Free energy of a spin-1/2 Heisenberg cluster on an open chain of 10

Quantum spins a, b, c, d, e, f, g, h, i, j of size 1/2 have H = ΣJ S·S′ = a·b + b·c + c·d + d·e + e·f + f·g + g·h + h·i + i·j. With ħ and Boltzmann's constant 1, bound F = −T ln Z at T = 1/2.

Bounds are rounded outwards (lower ones down, upper ones up), and the gaps between them come from the printed numbers.

There are 2¹⁰ = 1024 states. With X = S(S + 1) = 3/4, the means mₙ of Hⁿ over them are m₁ = 0, m₂ = ΣJ²XX′/3 = (9×(3/4)²)/3 = 27/16 and, with no triangles, m₃ = −ΣJ³XX′/6 = −(9×(3/4)²)/6 = −27/32. Exact integer traces give the next ones as 1941/256, −2895/256, 227919/4096, −1154937/8192.

Adding angular momenta, b·(a + c) ≥ −1, d·(c + e) ≥ −1, f·(e + g) ≥ −1, h·(g + i) ≥ −1 and i·j ≥ −3/4, so H ≥ −19/4. Parallel spins give the ceiling 9/4.

Z/1024 is the mean over the spectrum of φ(x) = exp(−2x), whose derivatives alternate in sign. A Gauss, Radau or Lobatto rule replaces the spectrum by a few weighted nodes with the same first K moments. It fixes none, one or both of those two ends as nodes, and the others are the roots of an orthogonal polynomial. By Hermite's remainder it overestimates Z if it has a node at −19/4, and otherwise underestimates it.
K = 2: Radau gives (27/388) φ(−19/4) + (361/388) φ(27/76) ≈ 929.7 + 0.5, so F ≥ −6.884.
   Radau gives (3/4) φ(−3/4) + (1/4) φ(9/4) ≈ 3.361 + 0.003, so F ≤ −4.072.
K = 3: Lobatto gives (27/980) φ(−19/4) + (192/245) φ(−3/8) + (37/196) φ(9/4) ≈ 368.1 + 1.7 + 0.002, so F ≥ −6.423.
   Gauss, from the roots of 16x² + 8x − 27, gives 0.40551 φ((−1 − 2√7)/4) + 0.5945 φ((−1 + 2√7)/4) ≈ 9.4229 + 0.0695, so F ≤ −4.590.
K = 4: Radau, from the roots of 5328x² − 832x − 7749, gives 0.010669 φ(−19/4) + 0.50566 φ(−1.130) + 0.48367 φ(1.287) ≈ 142.5 + 4.8 + 0.04, so F ≥ −5.963.
   Radau, from the roots of 144x² + 256x − 105, gives 0.22835 φ(−2.1215) + 0.6566 φ(0.3437) + (23/200) φ(9/4) ≈ 15.90 + 0.33 + 0.001, so F ≤ −4.859.
K = 5: Lobatto, from the roots of 11568x² + 12240x − 11557, gives 0.0052455 φ(−19/4) + 0.3217 φ(−1.660) + 0.5797 φ(0.6019) + 0.09337 φ(9/4) ≈ 70.08 + 8.90 + 0.17 + 0.001, so F ≥ −5.652.
   Gauss, from the roots of x³ + 1.413x² − 3.787x − 1.541, gives 0.1156 φ(−2.630) + 0.56197 φ(−0.3693) + 0.32246 φ(1.586) ≈ 22.25 + 1.18 + 0.01, so F ≤ −5.042.
K = 6: Radau, from the roots of x³ + 0.5196x² − 3.647x − 0.2414, gives 0.0026576 φ(−19/4) + 0.1851 φ(−2.158) + 0.5493 φ(−0.06565) + 0.2629 φ(1.704) ≈ 35.50 + 13.86 + 0.63 + 0.01, so F ≥ −5.422.
   Radau, from the roots of x³ + 2.9204x² − 1.1068x − 2.6399, gives 0.063821 φ(−2.9957) + 0.4316 φ(−0.9018) + 0.4359 φ(0.9771) + 0.06864 φ(9/4) ≈ 25.53 + 2.62 + 0.06 + 0.0008, so F ≤ −5.135.

Twenty traces took 0.7 s. Gaps are relative to −T ln 1024 − F, which is 1.76 at the last row's midpoint, and some odd K are skipped.
K | F ≥ | F ≤ | gap
6 | −5.422 | −5.135 | 16%
7 | −5.309 | −5.187 | 6.9%
8 | −5.254 | −5.209 | 2.6%
9 | −5.234 | −5.218 | 0.91%
10 | −5.2262 | −5.2218 | 0.25%
12 | −5.22333 | −5.22304 | 0.016%
14 | −5.223142 | −5.223127 | 0.00085%
16 | −5.22313236 | −5.22313180 | 3.2×10⁻⁵%
For the lower bound at K = 6, the bond-by-bond floor −27/4 gives −6.083, and the floor −4.26 from a certified diagonalization gives −5.329.

Lieb's coherent-state bounds put Z/1024 between those of classical spins of lengths S and S + 1. On this tree they are products of sinh(u)/u over bonds, where u is |J|/T times the two lengths. The shorter spins have u = 1/2 (×9) and the longer ones 9/2 (×9), so −13.83 ≤ F ≤ −3.65.

The susceptibility has χT = tr M²e^(−H/T)/Z, with M = ΣSᶻ. The same rules bound that trace, on the spectrum weighted by M², and it is divided by the opposite bound on Z. The mean of M² over all states is ΣX/3 = 5/2, that of M²H is (2/9)ΣJXX′ = 9/8, and higher powers of H give 133/32, 387/128, 7805/512, 13789/2048. With K = 12:
T | F ≥ | F ≤ | χT ≥ | χT ≤
2 | −14.314 | −14.313 | 1.942 | 1.943
1 | −7.857 | −7.856 | 1.449 | 1.450
1/2 | −5.224 | −5.223 | 0.812 | 0.814
1/4 | −4.48 | −4.44 | 0.32 | 0.47
1/8 | −4.51 | −4.22 | 0.01 | 4.19